21 + 3 unequal charges on the sphere S³ with the Yukawa repulsion exp(−2r)/r

24 classical particles lie on the unit sphere in ℝ⁴: 21 of kind A with charge q = 1 and 3 of kind B with charge q = 3. A pair at chord distance r has the energy qq′ times exp(−2r)/r. Enclose the lowest total energy E₀.

Bounds are rounded outwards (lower ones down, upper ones up). Unless stated otherwise, gaps come from the printed bounds.

Write exp(−2r)/r as f(t), with t = x·y = 1 − r²/2. The zonal polynomials of S³ are P₁ = t, P₂ = (4t² − 1)/3, P₃ = 2t³ − t, P₄ = (16t⁴ − 12t² + 1)/5, … By the addition theorem, Σ_ij z_i z_j P_k(t_ij) ≥ 0 for any weights z.

First take z = q. Then any h = Σ c_k P_k ≤ f with c₁, c₂, … ≥ 0 gives E₀ ≥ [900c₀ − 48h(1)]/2, as Σq = 30 and Σq² = 48. That is the Delsarte–Yudin problem for M = 75/4 ≈ 18.75 equal particles. If their low multipoles vanished, a particle's partners would have Σ t^j = M⟨t^j⟩ − 1, with the uniform average ⟨t^j⟩, that is −1, 3.6875, −1, 1.3438, −1, … The best h of degree m touches f at the nodes t of their Gauss or Radau rule, with weights w, and proves 24 Σ w f. The table uses the unrounded t and w.
m | t (w) | f(t) | lower bound
1 | −0.056 (17.75) | 0.03759 | 16.0
2 | −1 (3.32), 0.160 (14.43) | 0.009158, 0.05780 | 20.75
3 | −0.564 (7.85), 0.346 (9.9) | 0.01644, 0.08884 | 24.21
4 | −1 (0.87), −0.428 (8.2), 0.389 (8.68) | 0.009158, 0.02015, 0.09924 | 24.82

A single h touches f at the same t for all pairs, whatever their charges. Instead give pairs of the kinds a and b their own h_ab = c_ab + Σ G_k[a, b] P_k ≤ f. If the matrices G_k are positive semidefinite, each multipole term T_k = ½ Σ_ij q_i q_j G_k[a_i, a_j] P_k(t_ij) is nonnegative, and E is a constant plus Σ_pairs qq′(f − h_ab) + Σ T_k. A certificate of degree 4, checked in interval arithmetic, is
h_AA = 0.0842 + 0.1718 P₁ + 0.1639 P₂ + 0.1072 P₃ + 0.04 P₄
h_AB = 0.07641 + 0.1403 P₁ + 0.1163 P₂ + 0.0592 P₃ + 0.0152 P₄
h_BB = 0.06804 + 0.1146 P₁ + 0.0826 P₂ + 0.0327 P₃ + 0.0058 P₄
The G_k pass an exact positivity test, with determinants 4.2×10⁻⁶, 1.2×10⁻⁵, 8.0×10⁻⁷, 9.6×10⁻⁷. The constant is qq′c_ab for each pair, less ½q² Σ_k G_k[a, a] for each particle:
E₀ ≥ 210 × 0.0842 + 189 × 0.07641 + 27 × 0.06804 − 10.5 × 0.4829 − 13.5 × 0.2357 = 25.70817.

Semidefinite programs give the best certificates. The middle columns are the dual optimum's nearest shell with at least 0.05 partners, as t (partners), and are uncertified.
degree | A around A | A around B | B around B | lower bound | seconds
1 | −0.018 (20) | −0.084 (21) | −0.153 (2) | 16.0 | 0.09
2 | 0.219 (16.35) | 0.115 (16.54) | 0.001 (2) | 20.95 | 0.1
4 | 0.511 (8.24) | 0.289 (12.95) | 0.075 (0.8) | 25.722 | 0.2
5 | 0.529 (7.7) | 0.336 (10.11) | 0.104 (1.75) | 26.048 | 0.3
6 | 0.526 (7.68) | 0.344 (10.2) | 0.139 (1.33) | 26.068 | 0.3
10 | 0.53 (7.46) | 0.342 (10.67) | 0.13 (1.11) | 26.078 | 0.5
18 | 0.53 (7.52) | 0.342 (10.39) | 0.13 (1.28) | 26.078 | 0.9

The best of 800 numerical descents has its nearest pairs in these ranges (up to four in a row).
pairs | t (partners) | energy of all such pairs
A around A | 0.61 to 0.48 (6.57), 0.41 to 0.37 (0.95), 0.22 to 0.16 (0.86), 0.06 to 0.05 (0.57) | 15.615
A around B | 0.38 to 0.3 (9), −0.23 (1), −0.36 to −0.42 (4), −0.5 to −0.55 (5) | 9.018
B around B | 0.17 (2) | 1.601
So 26.078 ≤ E₀ ≤ 26.234. Relative to the upper bound, the gap is 5.4% with a single h of degree 4, and with matrices 39% at degree 1, 20% at 2, 2.0% at 4, 0.71% at 5, 0.63% at 6, 0.59% at 10 and 0.59% at 18.

From unrounded values, the last gap comes from f − h on AA pairs (50%), f − h on AB pairs (15%), T₆ (10%), T₄ (7%) and other terms, each no larger (18% in all). In the degree-18 certificate, the top eigenvectors of G₁, G₂, …, times the charges, weight a B 2.35, 1.97, 1.42, 0.7, −0.29, −2.3 times as much as an A, against the charge ratio 3.